Boundary terms in a cluster bound for the t–J model on the hyperkagome lattice at n = 1/2

Spin-½ electrons move on an infinite three-dimensional lattice with sites A, B, C, D, E and F in each cell, and the operators c are projected so that no site is doubly occupied. Each cell's bonds, with the far end's cell offset in brackets, are A–B, A–C, A–D, B–C, B–E, C–F, D–B(1,0,0), D–E(1,0,0), E–C(0,1,0), E–F(0,1,0), F–A(0,0,1), F–D(0,0,1). Each site has four bonds.

  H = Σ_bonds [−t T_ij + J(S_i·S_j − (1/4) n_i n_j)],

with T_ij = Σ_σ (c†_iσ c_jσ + h.c.), n_i = n_i↑ + n_i↓ and S_i the spin at i. Here t = 1 and J = 0.2. There are n = 1/2 electrons per site, or 3 per cell, and e is the ground-state energy per site.

Take the cluster A000 D000 A100 B100 C100 E100 C110 F110, with sites numbered 1 to 8 in that order. Sites are named by position, so B100 is site B of cell (1,0,0). Which equalities between the means of equivalent operators raise its lower bound on e most, starting from equal weights?

Bounds are rounded outwards (lower ones down, upper ones up). Gaps and percentages come from the printed numbers.

Averaging a ground state over the lattice's symmetries keeps its energy and gives equivalent terms equal means. All sites are equivalent. So if a cluster operator h has the same total coefficient, for each type of term, as one cell of H − μ Σ n_i, then 6e − 3μ = ⟨h⟩, which is at least the lowest level λ of h over all sectors of particle number and Sᶻ. Each bound has its own best μ, and a cluster's means refer to a mixture of the lowest states of h with the right density. The cluster has the bonds 12 24 26 34 35 45 46 67 68 78. Equal weights give
  h = −1.2(T_12 + T_24 + T_26 + T_34 + T_35 + T_45 + T_46 + T_67 + T_68 + T_78) + 0.24(S_1·S_2 + S_2·S_4 + S_2·S_6 + S_3·S_4 + S_3·S_5 + S_4·S_5 + S_4·S_6 + S_6·S_7 + S_6·S_8 + S_7·S_8) − 0.06(n_1 n_2 + n_2 n_4 + n_2 n_6 + n_3 n_4 + n_3 n_5 + n_4 n_5 + n_4 n_6 + n_6 n_7 + n_6 n_8 + n_7 n_8) − μ[0.75(n_1 + n_2 + n_3 + n_4 + n_5 + n_6 + n_7 + n_8)],
and e ≥ −1.2364 at μ ≈ 0.00. The largest sector has 560 states. Some of the means that should agree are (uncertified)
  T_12 0.784, T_24 0.455, T_26 0.455, T_34 0.550, T_35 0.765, T_45 0.550, T_46 0.527, T_67 0.550, T_68 0.550, T_78 0.765;
  S_1·S_2 −0.034, S_2·S_4 −0.050, S_2·S_6 −0.050, S_3·S_4 −0.097, S_3·S_5 −0.071, S_4·S_5 −0.097, S_4·S_6 −0.063, S_6·S_7 −0.097, S_6·S_8 −0.097, S_7·S_8 −0.071;
  n_1 n_2 0.152, n_2 n_4 0.209, n_2 n_6 0.209, n_3 n_4 0.184, n_3 n_5 0.095, n_4 n_5 0.184, n_4 n_6 0.187, n_6 n_7 0.184, n_6 n_8 0.184, n_7 n_8 0.095;
  n_1 0.600, n_2 0.503, n_3 0.478, n_4 0.493, n_5 0.478, n_6 0.493, n_7 0.478, n_8 0.478.

Upper bounds come from trial states. Uncorrelated sites, filled at random, have energy −0.025. A Fermi sea with one fixed spin direction on each site (a net spin of 0.25 per site) gives e ≤ −0.8771. Separate rods holding 19/24 of the bonds, in matrix-product states of bond dimension 120, give e ≤ −0.8914. A gap is the distance from a lower bound to −0.8914, relative to the energy −0.025 + 0.8914 = 0.8664 gained over the uncorrelated sites.

If operators O₁ and O₂ are equivalent in the lattice, a multiple of O₁ − O₂ may be added to h, and the best one forces ⟨O₁⟩ = ⟨O₂⟩. For the five types of operator whose means disagree most, among simple ones on up to three orbitals, imposing just the most violated relation gives
  T_12 − T_24, with mean 0.329: e ≥ −1.2212;
  T_58 − T_15, with mean 0.187: e ≥ −1.2335;
  T_57 − T_13, with mean 0.187: e ≥ −1.2332;
  T_38 − T_17, with mean 0.187: e ≥ −1.2332;
  n_6 T_12 − n_5 T_24, with mean 0.184: e ≥ −1.2284.
Each step below makes such trials and keeps the best, reoptimizing all coefficients. An arrow is a translation, and ~ another symmetry.
step | O₁ | O₂ | their sites | ⟨O₁⟩, ⟨O₂⟩ before | both after | lower bound | its rise as a share of the starting gap
1 | T_12 | T_24 | A000 D000 ~ D000 B100 | 0.784, 0.455 | 0.605 | −1.2212 | 4.4%
2 | T_35 | T_46 | A100 C100 ~ B100 E100 | 0.780, 0.493 | 0.594 | −1.1868 | 10%
3 | T_78 | T_68 | C110 F110 ~ E100 F110 | 0.802, 0.471 | 0.638 | −1.1683 | 5.4%
4 | n_1 T_25 | n_8 T_16 | A000 D000 C100 ~ F110 A000 E100 | 0.279, 0.072 | 0.138 | −1.1661 | 0.6%
5 | S_1·S_2 | S_3·S_5 | A000 D000 ~ A100 C100 | −0.025, −0.267 | −0.061 | −1.1603 | 1.7%
6 | T_23 | T_56 | D000 A100 ~ C100 E100 | 0.337, 0.106 | 0.171 | −1.1594 | 0.3%
7 | n_6 T_15 | n_2 T_37 | E100 A000 C100 ~ D000 A100 C110 | 0.087, −0.092 | −0.038 | −1.1584 | 0.3%
8 | T_78 | T_26 | C110 F110 ~ D000 E100 | 0.636, 0.490 | 0.575 | −1.1484 | 2.9%
9 | n_1 T_68 | n_3 T_67 | A000 E100 F110 ~ A100 E100 C110 | 0.370, 0.208 | 0.291 | −1.1459 | 0.7%
10 | S_4·S_5 | S_7·S_8 | B100 C100 ~ C110 F110 | −0.043, −0.176 | −0.074 | −1.1405 | 1.6%
11 | n_3 | n_7 | A100 ~ C110 | 0.563, 0.391 | 0.506 | −1.1392 | 0.4%
12 | T_28 | T_56 | D000 F110 ~ C100 E100 | 0.321, 0.147 | 0.204 | −1.1384 | 0.2%
13 | n_8 T_17 | n_5 T_38 | F110 A000 C110 ~ C100 A100 F110 | 0.101, −0.113 | −0.011 | −1.1371 | 0.4%
14 | n_4 T_25 | n_6 T_48 | B100 D000 C100 ~ E100 B100 F110 | 0.093, 0.012 | 0.042 | −1.1366 | 0.1%
15 | n_1 T_27 | n_8 T_36 | A000 D000 C110 ~ F110 A100 E100 | 0.181, 0.109 | 0.140 | −1.1358 | 0.2%

At step 8 the largest mismatch, 0.163 between n_1 and n_3, would have gained 0.0012, against 0.0100 for the one kept. Steps 4, 6, 7, 9, 12, 13, 14 and 15 bring in operators that h did not contain. Rounded to three decimals, the final certificate, at μ = −0.004, adds to h
  0.532(T_12 − T_24) + 1.211(T_35 − T_46) + 0.427(T_78 − T_68) + 0.204(n_1 T_25 − n_8 T_16) + 0.489(S_1·S_2 − S_3·S_5) + 0.038(T_23 − T_56) + 0.053(n_6 T_15 − n_2 T_37) + 0.746(T_78 − T_26) + 0.28(n_1 T_68 − n_3 T_67) + 0.459(S_4·S_5 − S_7·S_8) + 0.054(n_3 − n_7) + 0.122(T_28 − T_56) + 0.08(n_8 T_17 − n_5 T_38) + 0.135(n_4 T_25 − n_6 T_48) + 0.138(n_1 T_27 − n_8 T_36).
With 0, 1, 2, … electrons the lowest levels are about 0.00, −4.65, −6.48, −6.803, −6.803, −6.802, −6.70, −5.59, −2.04. The proved minimum gives e ≥ [−6.8026 − 0.004 × 3]/6 ≥ −1.1358.

Optimizing the weights of H's terms imposes 34 relations and gives −1.1351. Whole families add to that:
family | more relations | lower bound | share of that gap closed
+ T_ij | 13 | −1.1312 | 1.6%
+ n_k n_i n_j | 41 | −1.1323 | 1.1%
+ S_i·S_j | 13 | −1.1331 | 0.8%
+ n_i n_j | 13 | −1.1331 | 0.8%
+ the families on up to two orbitals together | 39 | −1.1287 | 2.6%
The single families' largest mismatches at the optimized weights are T_28 0.214 against T_14 0.159; n_3 n_5 n_7 0.065 against n_1 n_3 n_5 0.041; S_1·S_4 −0.007 against S_2·S_8 −0.023; n_5 n_7 0.219 against n_1 n_3 0.205.
The last row took 10 s from a warm start, and the 15 chosen relations reach 93% of its gain over their starting point.

The gap 0.2373 of the best bound splits among the terms of H by the difference of their uncertified means:
term | coefficient per site | mean in the bound | in the best trial state | part of the gap
T_ij | −2 | 0.5416 | 0.4234 | 0.236
S_i·S_j | 0.4 | −0.0651 | −0.0597 | 0.002
n_i n_j | −0.1 | 0.1943 | 0.2065 | −0.001

Result: −1.1287 ≤ e ≤ −0.8914, a gap of 27%. The lower bound comes from adding the families on up to two orbitals together, by a separate certificate that is not shown. The best mean-field energy found, −0.8771, is too high by 0.0143 to 0.2516.